Magnetization steps of spins 1/2 on a 2×6 grid

All 12 sites have spin s = 1/2. H = Σ J Sᵢ·Sⱼ over 16 bonds:
J = 1 on 1–2, 1–7, 2–3, 2–8, 3–4, 3–9, 4–5, 4–10, 5–6, 5–11, 6–12, 7–8, 8–9, 9–10, 10–11, 11–12
Bound the lowest energy E(S) of each total spin. With M the total Sᶻ, which M are provably the ground state's in H − hM?

Bounds on E(S) are rounded outwards (lower ones down, upper ones up), and the largest ε is rounded up. Gaps, steps and percentages come from the printed numbers.

The polarized state has E(6) = 16×0.25 = 4. A magnon Σ uᵢS⁻ᵢ lowers this by ε if εuᵢ = Σⱼ J sⱼ(uᵢ − uⱼ). Here Σⱼ J sⱼ is 1 on {1,6,7,12} and 1.5 on {2,3,4,5,8,9,10,11}, which leads to ε(ε − 1/2)(ε − 1)²(ε − 3/2)²(ε − 2)(ε − 5/2)(ε² − 2ε + 1/4)(ε² − 4ε + 13/4) = 0. The largest ε is the top root of ε² − 4ε + 13/4, just under 2.8661. Magnons are bosons whose hard cores and SᶻSᶻ repulsion (J > 0) only raise the energy, so E(6 − k) ≥ 4 − 2.8661k, and ε is the saturation field.

For S = 4, split H − 3M into solvable pieces, whose minima add up to a lower bound. S(A) sums the spins on the sites A, and a ⊗ b → c gives the sizes of two spins and of their sum. M′ is a piece's own M:
  S₂·S₃ − M′ is least at 1/2 ⊗ 1/2 → 0: −0.75 − 1×0 = −0.75; likewise S₄·S₅, S₈·S₉ and S₁₀·S₁₁
  S(1,8)·S(2,7) − 2M′ is least at 1 ⊗ 1 → 1: −1 − 2×1 = −3; likewise S(5,12)·S(6,11)
  S(3,10)·S(4,9) − 2M′ is least at 1 ⊗ 1 → 1: −1 − 2×1 = −3
The pieces' fields total 2 on 1, 6, 7, 12; 2 + 1 = 3 on 2, 3, 4, 5, 8, 9, 10, 11. The field missing on single spins costs at most 4×1×(1/2) = 2. The sum is −4×0.75 − 2×3 − 3 − 2 = −14, so at M = S, E(S) ≥ −14 + 3S.

A moment bound minimizes ⟨H⟩ requiring only ⟨O†O⟩ ≥ 0 for spin polynomials O of a given degree (at degree 3, scalars and vectors on connected sites), and that S² acts as S(S+1) in the moments used. From degree 2 it also uses two facts about a sector's lowest state: ⟨[H, Sᵢ·Sⱼ×Sₖ]⟩ = 0, and ⟨[O, [H, O]]⟩ ≥ 0 for O = Σ c Sᵢ·Sⱼ. At S = 4 the sizes are 21 (<0.1 s), 426 (0.5 s) and 1098 (2 s) moments. Certified bounds on E(S), with the pieces retuned for each S:
S | multiplets | magnons ≥ | pieces ≥ | degree 1 ≥ | degree 2 ≥ | degree 3 ≥ | trial ≤
5 | 11 | 1.133 | 1.000 | −5.623 | 1.133 | 1.133 | 1.134
4 | 54 | −1.733 | −2.000 | −7.769 | −1.416 | −1.366 | −1.355
3 | 154 | −4.599 | −4.000 | −9.471 | −3.467 | −3.382 | −3.350
2 | 275 | −7.465 | −6.000 | −10.739 | −4.987 | −4.909 | −4.862
1 | 297 | −10.331 | −7.000 | −11.581 | −6.053 | −5.961 | −5.923
0 | 132 | −13.197 | −7.000 | −12.001 | −6.609 | −6.604 | −6.603

Relative to the spectrum's width, about 4 + 6.603 = 10.603, the worst gaps to the trial energies are 62% for magnons (at S = 0), 11% for pieces (at S = 2), 64% for degree 1 (at S = 5), 1.2% for degree 2 (at S = 1) and 0.44% for degree 3 (at S = 2).

M = S is lowest wherever its trial energy − hS is below the lower bound − hS′ of every other spin S′. That proves these steps below saturation:
  M = 0 between h = 0 and −5.961 + 6.603 = 0.642
  M = 1 between h = −5.923 + 6.604 = 0.681 and −4.909 + 5.923 = 1.014
  M = 2 between h = −4.862 + 5.961 = 1.099 and −3.382 + 4.862 = 1.48
  M = 3 between h = −3.35 + 4.909 = 1.559 and −1.366 + 3.35 = 1.984
  M = 4 between h = −1.355 + 3.382 = 2.027 and 1.133 + 1.355 = 2.488
  M = 5 between h = 1.134 + 1.366 = 2.5 and 4 − 1.134 = 2.866
The widest of these, at M = 0, spans 22% of the saturation field. The graph is bipartite, so Lieb–Mattis gives S = 0 at h = 0 without any numerics.